21 + 7 unequal charges on the sphere S² with the inverse-cube repulsion 1/r³

28 classical particles lie on the unit sphere in ℝ³: 21 of kind A with charge q = 1 and 7 of kind B with charge q = 10. A pair at chord distance r has the energy qq′ times 1/r³. Enclose the lowest total energy E₀.

Bounds are rounded outwards (lower ones down, upper ones up). Unless stated otherwise, gaps come from the printed bounds, and shares of the gap are rounded so that they add up.

With t = x·y = 1 − r²/2, two unit charges have f(t) = 1/(2 − 2t)^(3/2). The zonal polynomials of S² are P₁ = t, P₂ = (3t² − 1)/2, P₃ = (5t³ − 3t)/2, P₄ = (35t⁴ − 30t² + 3)/8, … By the addition theorem, Σ_ij z_i z_j P_k(t_ij) ≥ 0 for any weights z.

First take z = q. Then any h = Σ c_k P_k ≤ f with c₁, c₂, … ≥ 0 gives E₀ ≥ [8281c₀ − 721h(1)]/2, as Σq = 91 and Σq² = 721. That is the Delsarte–Yudin problem for M = 1183/103 ≈ 11.485 equal particles. If their low multipoles vanished, a particle's partners would have Σ t^j = M⟨t^j⟩ − 1, with the uniform average ⟨t^j⟩, that is −1, 2.8285, −1, 1.2971, −1, … The best h of degree m touches f at the nodes t of their Gauss or Radau rule, with weights w, and proves 360.5 Σ w f. The table uses the unrounded t and w.
m | t (w) | f(t) | lower bound
1 | −0.095 (10.49) | 0.3084 | 1165
2 | −1 (2.53), 0.193 (7.95) | 0.1250, 0.4875 | 1511
3 | −0.646 (4.85), 0.378 (5.63) | 0.1675, 0.7214 | 1758
4 | −1 (0.91), −0.466 (4.69), 0.429 (4.89) | 0.1250, 0.1991, 0.8191 | 1820

A single h touches f at the same t for all pairs, whatever their charges. Instead give pairs of the kinds a and b their own h_ab = c_ab + Σ G_k[a, b] P_k ≤ f. If the matrices G_k are positive semidefinite, each multipole term T_k = ½ Σ_ij q_i q_j G_k[a_i, a_j] P_k(t_ij) is nonnegative, and E is a constant plus Σ_pairs qq′(f − h_ab) + Σ T_k. A certificate of degree 4, checked in interval arithmetic, is
h_AA = 0.8764 + 2.269 P₁ + 2.453 P₂ + 2.201 P₃ + 1.265 P₄
h_AB = 0.8409 + 1.528 P₁ + 1.333 P₂ + 0.828 P₃ + 0.307 P₄
h_BB = 0.6759 + 1.029 P₁ + 0.725 P₂ + 0.322 P₃ + 0.075 P₄
The G_k pass an exact positivity test, with determinants 1.7×10⁻⁵, 0.0015, 0.023, 0.00063. The constant is qq′c_ab for each pair, less ½q² Σ_k G_k[a, a] for each particle:
E₀ ≥ 210 × 0.8764 + 1470 × 0.8409 + 2100 × 0.6759 − 10.5 × 8.188 − 350 × 2.151 = 2000.733.

Semidefinite programs give the best certificates. The middle columns are the dual optimum's nearest shell with at least 0.05 partners, as t (partners), and are uncertified.
degree | A around A | A around B | B around B | lower bound | seconds
1 | 0.059 (20) | −0.04 (21) | −0.149 (6) | 1174 | 0.08
2 | 0.404 (13.54) | 0.271 (16.52) | 0.109 (4.51) | 1542 | 0.1
4 | 0.74 (8.71) | 0.56 (8.37) | 0.291 (3.31) | 2004 | 0.2
6 | 0.833 (4.43) | 0.624 (8.04) | 0.25 (3.3) | 2146.9 | 0.3
9 | 0.855 (2.39) | 0.676 (7.48) | 0.314 (1.26) | 2218.9 | 0.4
15 | 0.851 (2.32) | 0.684 (7.2) | 0.323 (0.96) | 2225.4 | 0.9
24 | 0.851 (2.32) | 0.684 (7.2) | 0.32 (0.95) | 2225.4 | 1.6

The best of 800 numerical descents (point group C1) has its nearest pairs in these ranges (up to four in a row).
pairs | t (partners) | energy of all such pairs
A around A | 0.88 to 0.8 (2.76), 0.58 to 0.31 (3.43), 0.18 to −0.18 (6.76), −0.32 to −0.65 (3.71) | 250.9
A around B | 0.71 to 0.62 (6.43), 0.38 to 0.11 (3.86), −0.13 to −0.44 (4.43), −0.56 to −0.79 (5.57) | 1206.3
B around B | 0.44 to 0.36 (1.14), 0.11 to −0.06 (2.86), −0.4 (0.29), −0.55 to −0.6 (0.57) | 783.0
So 2225.4 ≤ E₀ ≤ 2240.2. Relative to the upper bound, the gap is 19% with a single h of degree 4, and with matrices 48% at degree 1, 31% at 2, 11% at 4, 4.2% at 6, 0.95% at 9, 0.66% at 15 and 0.66% at 24.

From unrounded values, the last gap comes from f − h on AB pairs (19%), T₁ (15%), f − h on BB pairs (14%), T₂ (13%) and other terms, each no larger (39% in all). In the degree-24 certificate, the top eigenvectors of G₁, G₂, …, times the charges, weight a B 5.18, 4.06, 2.94, 1.86, 0.86, −0.06, −0.79, −1.3 times as much as an A, against the charge ratio 10.